A donor in a prolate valley and a parabolic well

The masses along x, y and z are 1, 1 and 5. In effective atomic units H = ½p_x² + ½p_y² + 0.1p_z² + 0.1z² − 1/r. Enclose E, the lowest level with L_z = m = 2 and even parity under z → −z, in the 3D continuum.

Bounds are rounded outwards (lower ones down, upper ones up). Gaps and percentages come from the printed numbers.

Without the attraction the spectrum starts at E₀ = 0.1, the zero-point energy of the well.

Lowering every inverse mass to 0.2 and dropping the harmonic term leaves a Coulomb level with n = 3, so E ≥ −1/(2·0.2·3²) ≥ −0.27778. The kinetic energy contains 0.1(p_x² + p_y² + p_z²) and 0.4(p_x² + p_y²). Each can take part of the charge, as a Coulomb problem in 3 and 2 dimensions with n ≥ 3 and 5/2. Shares in the ratio 1.8 : 5 give E ≥ −1/13.6 ≥ −0.07353. From above, the trial function r² e^(−λr) with nℓ = 3d has ⟨H⟩ = (31/70)λ² − (1/3)λ + 0.2/λ², and λ = 0.93 gives E ≤ 0.30427.

To prove E ≥ ε, show that H − ε has no negative eigenvalue. For a share t of the kinetic energy, write H − ε = [t(p² + λ²)/2 − 1/r] + W. The bracket is diagonal in the Sturmians, which are Coulomb functions with the common exponent λ and ⟨1/r⟩ = 1. Its entries are tλn − 1, with n = radial nodes + ℓ + 1, so only the first few are negative. W is a sum of squares ‖Xψ‖². Projecting each Xψ on a few Sturmians can only lower it, and leaves a finite matrix (Bazley–Fox).

Take t = 0.2, λ = 0.87 and ε = −0.0757, so that W = 0.4(p_x² + p_y²) + 0.1z² + 0.00001. Drop the last term, which is positive. Let c₁ to c₈ be ψ's coefficients on (nℓ) = 3d, 4d, 5d, 5g, 6d, 6g, 7d, 7g. The bracket is nonnegative on all others, and on these it gives
  −0.478c₁² − 0.304c₂² − 0.13c₃² − 0.13c₄² + 0.044c₅² + 0.044c₆² + 0.218c₇² + 0.218c₈².
Projected on n ≤ 5, the term in p_x² + p_y² adds
  0.8816(c₁ + (17√6/114)c₂ − 0.1149c₃ + (25√7/266)c₄ − (2√14/133)c₅ + 0.07863c₆)²
  + 0.9341(c₂ + (9√14/119)c₃ − (√42/714)c₄ − (4√21/119)c₅ + 0.2153c₆)²
  + 0.6317(c₃ − (√3/54)c₄ + (√6/4)c₅ − (√30/54)c₆)²
  + 0.3867(c₄ + (√10/10)c₆)²
  + 0.3480(c₅)²
  + 0.3480(c₆)².
The term in z² adds
  0.9112(c₁ − (√6/2)c₂ + (√21/7)c₃ + (5√7/7)c₄ − (√14/28)c₅ − (√70/14)c₆)²
  + 1.367(c₂ − (3√14/7)c₃ − (10√42/63)c₄ + (3√21/14)c₅ + 2.114c₆ − (√21/21)c₇ − (√2310/63)c₈)².
The sum has the diagonal 1.31, 3.48, 4.49, 5.01, 1.99, 6.92, 0.283, 1.01. Eliminating c₈ down to c₁ gives the pivots 1.01, 0.232, 2.05, 0.777, 2.76, 0.663, 0.554, 0.034. With no negative pivots, E ≥ −0.0757.

Now every square is projected on n ≤ N + 1 and ℓ ≤ max ℓ + 1. The upper bound is Rayleigh–Ritz's on n ≤ N, with its own λ, and both are checked in interval arithmetic.
N | max ℓ | functions | λ | t | lower | upper | gap/binding | seconds, given λ
3 | 2 | 1 | 1.1 | 0.16 | −0.077 | 0.31 | 4.9 | 0.05
4 | 3 | 2 | 1.2 | 0.12 | −0.047 | 0.29 | 4.3 | 0.05
5 | 4 | 4 | 1.2 | 0.11 | −0.035 | 0.15 | 2.4 | 0.06
7 | 6 | 9 | 1.5 | 0.067 | −0.009 | 0.090 | 1.3 | 0.06
9 | 8 | 16 | 1.5 | 0.059 | 0.003 | 0.061 | 0.74 | 0.06
12 | 11 | 30 | 1.5 | 0.054 | 0.0122 | 0.046 | 0.43 | 0.06
16 | 15 | 56 | 1.5 | 0.05 | 0.0183 | 0.0316 | 0.17 | 0.07
22 | 19 | 108 | 2 | 0.031 | 0.0207 | 0.0259 | 0.066 | 0.09
30 | 23 | 198 | 2.5 | 0.021 | 0.02143 | 0.0235 | 0.026 | 0.1
42 | 29 | 378 | 3 | 0.015 | 0.02165 | 0.02221 | 0.0072 | 0.3
57 | 37 | 684 | 3 | 0.015 | 0.021703 | 0.021801 | 0.0013 | 2
The binding energy obeys 0.078199 ≤ E₀ − E ≤ 0.078297, and relative gaps use its lower end. The earlier lower bounds fall short of the best upper one by 383% (heaviest mass), 122% (split charge) and 125% (the worked projection).

At N = 30 and ε = 0.02143, W = 0.4895(p_x² + p_y²) + 0.0895|p_z − iz|² + 0.0105z² + 0.002445. Without the term in p_x² + p_y², the bound is −1.8; without |p_z − iz|², the bound is 0.02104; without z², the bound is 0.0162.

Keeping only the lowest angular momenta, at N = 30 and the same λ, with t searched afresh:
max ℓ | its weight in ψ at N = 57 (uncertified) | lower | upper
2 | 0.4666 | −0.12 | 0.29
4 | 0.2269 | −0.064 | 0.15
6 | 0.1305 | −0.035 | 0.088
8 | 0.0753 | −0.013 | 0.061
10 | 0.0432 | 0.002 | 0.046

The best Ritz function's moments (uncertified), with the first trial's in brackets, are ⟨1/r⟩ ≈ 0.154 (0.310), ⟨x² + y²⟩ ≈ 67.6 (13.9), ⟨z²⟩ ≈ 0.495 (2.31), ⟨p_x² + p_y²⟩ ≈ 0.152 (0.741) and ⟨p_z²⟩ ≈ 0.506 (0.124).

Other levels, bounded the same way:
sector | level | lower | upper | level − E ≥ | ≤
m = 0, even in z | 1 | −0.775545 | −0.775531 | −0.797346 | −0.797234
m = 1, even in z | 1 | −0.096523 | −0.096520 | −0.118324 | −0.118223

Varying the coefficient of z²:
coefficient of z² | E₀ | binding at least | at most
0.016 | 0.04 | 0.076506 | 0.076514
0.064 | 0.08 | 0.07774 | 0.07797
0.1 | 0.1 | 0.078199 | 0.078297
0.256 | 0.16 | 0.0763 | 0.0792